Uncertainty principles compared for a quadratic potential with a 1/r⁴ core in three dimensions

(a) A particle in three dimensions has H = −∇² + V with V = r² + 9/r⁴ (ħ²/2m = 1). E₀ is its lowest energy with angular momentum ℓ = 1. Find which inequalities for the kinetic energy T bound E₀, and how well.
(b) As in (a), with ℓ = 2.
(c) As in (a), with ℓ = 3.

Bounds are rounded outwards (lower ones down, upper ones up). Gaps and percentages come from the rounded numbers as printed.

(a) Writing ψ = rYf(r), with Y a spherical harmonic, makes f a radial function in 5 dimensions, with ∇²f = f″ + 4f′/r and weight r⁴.

The radial field r^q has divergence (q + 4)r^(q − 1), so Cauchy–Schwarz gives 4T⟨r^(2q)⟩ ≥ (q + 4)²⟨r^(q − 1)⟩². The power means ⟨r^k⟩^(1/k) grow with k.

Hardy, q = −1. T ≥ (9/4)⟨1/r²⟩, so H ≥ U = r² + 9/(4r²) + 9/r⁴, and
  r⁴(U − 71/15) = r⁶ − 71r⁴/15 + 9r²/4 + 9 = r²(r² − 3)² + (81/64)(r² − 8/3)² + r⁴/960 ≥ 0
gives E₀ ≥ 71/15 > 4.733.

Coulomb, q = 0. With s = 1/⟨1/r⟩, T ≥ 4/s², while ⟨r²⟩ ≥ s² and ⟨1/r⁴⟩ ≥ 1/s⁴. So ⟨H⟩ ≥ F = s² + 4/s² + 9/s⁴, and
  s⁴(F − 53/10) = s⁶ − 53s⁴/10 + 4s² + 9 = s²(s² − 3)² + (7/10)(s² − 25/7)² + 1/14 ≥ 0
gives E₀ ≥ 53/10 = 5.3.

Heisenberg, q = 1. With s = √⟨r²⟩, T ≥ 25/(4s²), while ⟨r²⟩ = s² and ⟨1/r⁴⟩ ≥ 1/s⁴. So ⟨H⟩ ≥ F = s² + 25/(4s²) + 9/s⁴, and
  s⁴(F − 6) = s⁶ − 6s⁴ + 25s²/4 + 9 = s²(s² − 7/2)² + (s² − 3)² ≥ 0
gives E₀ ≥ 6.

Upper bound. The mean energy of any trial state is at least E₀. Take f = φ = r⁶ e^(−13r/3), so that f′/φ = 6/r − 13/3. Averaging over the normalized φ², ⟨rⁿ⁺¹⟩/⟨rⁿ⟩ = 3(n + 17)/26, so ⟨1/r⁴⟩ = 2197/17010, ⟨1/r²⟩ = 169/540, ⟨1/r⟩ = 13/24 and ⟨r²⟩ = 1377/338. Then
  kinetic = ⟨169/9 − 52/r + 36/r²⟩ = 169/9 − 169/6 + 169/15 = 169/90
  potential = ⟨r² + 9/r⁴⟩ = 1377/338 + 2197/1890 = 836279/159705
and E₀ ≤ 169/90 + 836279/159705 < 7.115.

So 6.000 ≤ E₀ ≤ 7.115, a gap of 35% of the height above the bottom of the well (3.17). Numerically (uncertified) E₀ ≈ 7.1032. On the same scale the lower bounds 4.733, 5.300 and 6.000 miss it by 75%, 57% and 35%, and the upper by 0.37%.

(b) Writing ψ = r²Yf(r), with Y a spherical harmonic, makes f a radial function in 7 dimensions, with ∇²f = f″ + 6f′/r and weight r⁶.

The radial field r^q has divergence (q + 6)r^(q − 1), so Cauchy–Schwarz gives 4T⟨r^(2q)⟩ ≥ (q + 6)²⟨r^(q − 1)⟩².

Hardy, q = −1. T ≥ (25/4)⟨1/r²⟩, so H ≥ U = r² + 25/(4r²) + 9/r⁴, and
  r⁴(U − 6) = r⁶ − 6r⁴ + 25r²/4 + 9 = r²(r² − 7/2)² + (r² − 3)² ≥ 0
gives E₀ ≥ 6.

Coulomb, q = 0. With s = 1/⟨1/r⟩, T ≥ 9/s², while ⟨r²⟩ ≥ s² and ⟨1/r⁴⟩ ≥ 1/s⁴. So ⟨H⟩ ≥ F = s² + 9/s² + 9/s⁴, and
  s⁴(F − 27/4) = s⁶ − 27s⁴/4 + 9s² + 9 = (s² − 15/4)²(s² + 39/64) + (9/64)(s² − 7/4)² ≥ 0
gives E₀ ≥ 27/4 = 6.75.

Heisenberg, q = 1. With s = √⟨r²⟩, T ≥ 49/(4s²), while ⟨r²⟩ = s² and ⟨1/r⁴⟩ ≥ 1/s⁴. So ⟨H⟩ ≥ F = s² + 49/(4s²) + 9/s⁴, and
  s⁴(F − 38/5) = s⁶ − 38s⁴/5 + 49s²/4 + 9 = s²(s² − 4)² + (2/5)(s² − 75/16)² + 27/128 ≥ 0
gives E₀ ≥ 38/5 = 7.6.

Upper bound. Take f = φ = r² e^(−3r²/5), so that f′/φ = 2/r − 6r/5. Averaging over the normalized φ², ⟨rⁿ⁺²⟩/⟨rⁿ⟩ = 5(n + 11)/12, so ⟨1/r⁴⟩ = 16/175, ⟨1/r²⟩ = 4/15 and ⟨r²⟩ = 55/12. Then
  kinetic = ⟨36r²/25 − 24/5 + 4/r²⟩ = 33/5 − 24/5 + 16/15 = 43/15
  potential = ⟨r² + 9/r⁴⟩ = 55/12 + 144/175 = 11353/2100
and E₀ ≤ 43/15 + 11353/2100 = 5791/700 < 8.273.

So 7.600 ≤ E₀ ≤ 8.273, a gap of 16% of the height above the bottom of the well (4.33). Numerically (uncertified) E₀ ≈ 8.2588. On the same scale the lower bounds 6.000, 6.750 and 7.600 miss it by 52%, 35% and 15%, and the upper by 0.33%.

(c) Writing ψ = r³Yf(r), with Y a spherical harmonic, makes f a radial function in 9 dimensions, with ∇²f = f″ + 8f′/r and weight r⁸.

The radial field r^q has divergence (q + 8)r^(q − 1), so Cauchy–Schwarz gives 4T⟨r^(2q)⟩ ≥ (q + 8)²⟨r^(q − 1)⟩².

Hardy, q = −1. T ≥ (49/4)⟨1/r²⟩, so H ≥ U = r² + 49/(4r²) + 9/r⁴, and
  r⁴(U − 38/5) = r⁶ − 38r⁴/5 + 49r²/4 + 9 = r²(r² − 4)² + (2/5)(r² − 75/16)² + 27/128 ≥ 0
gives E₀ ≥ 38/5 = 7.6.

Coulomb, q = 0. With s = 1/⟨1/r⟩, T ≥ 16/s², while ⟨r²⟩ ≥ s² and ⟨1/r⁴⟩ ≥ 1/s⁴. So ⟨H⟩ ≥ F = s² + 16/s² + 9/s⁴, and
  s⁴(F − 76/9) = s⁶ − 76s⁴/9 + 16s² + 9 = (s² − 9/2)²(s² + 31/72) + (1/8)(s² − 3/2)² ≥ 0
gives E₀ ≥ 76/9 > 8.444.

Heisenberg, q = 1. With s = √⟨r²⟩, T ≥ 81/(4s²), while ⟨r²⟩ = s² and ⟨1/r⁴⟩ ≥ 1/s⁴. So ⟨H⟩ ≥ F = s² + 81/(4s²) + 9/s⁴, and
  s⁴(F − 75/8) = s⁶ − 75s⁴/8 + 81s²/4 + 9 = (s² − 39/8)²(s² + 3/8) + 9s²/64 + 45/512 ≥ 0
gives E₀ ≥ 75/8 = 9.375.

Upper bound. Take f = φ = r^(5/4) e^(−9r²/16), so that f′/φ = 5/(4r) − 9r/8. Averaging over the normalized φ², ⟨rⁿ⁺²⟩/⟨rⁿ⟩ = 2(2n + 23)/9, so ⟨1/r⁴⟩ = 27/380, ⟨1/r²⟩ = 9/38 and ⟨r²⟩ = 46/9. Then
  kinetic = ⟨81r²/64 − 45/16 + 25/(16r²)⟩ = 207/32 − 45/16 + 225/608 = 153/38
  potential = ⟨r² + 9/r⁴⟩ = 46/9 + 243/380 = 19667/3420
and E₀ ≤ 153/38 + 19667/3420 = 33437/3420 < 9.777.

So 9.375 ≤ E₀ ≤ 9.777, a gap of 6.9% of the height above the bottom of the well (5.84). Numerically (uncertified) E₀ ≈ 9.7712. On the same scale the lower bounds 7.600, 8.444 and 9.375 miss it by 37%, 23% and 6.8%, and the upper by 0.099%.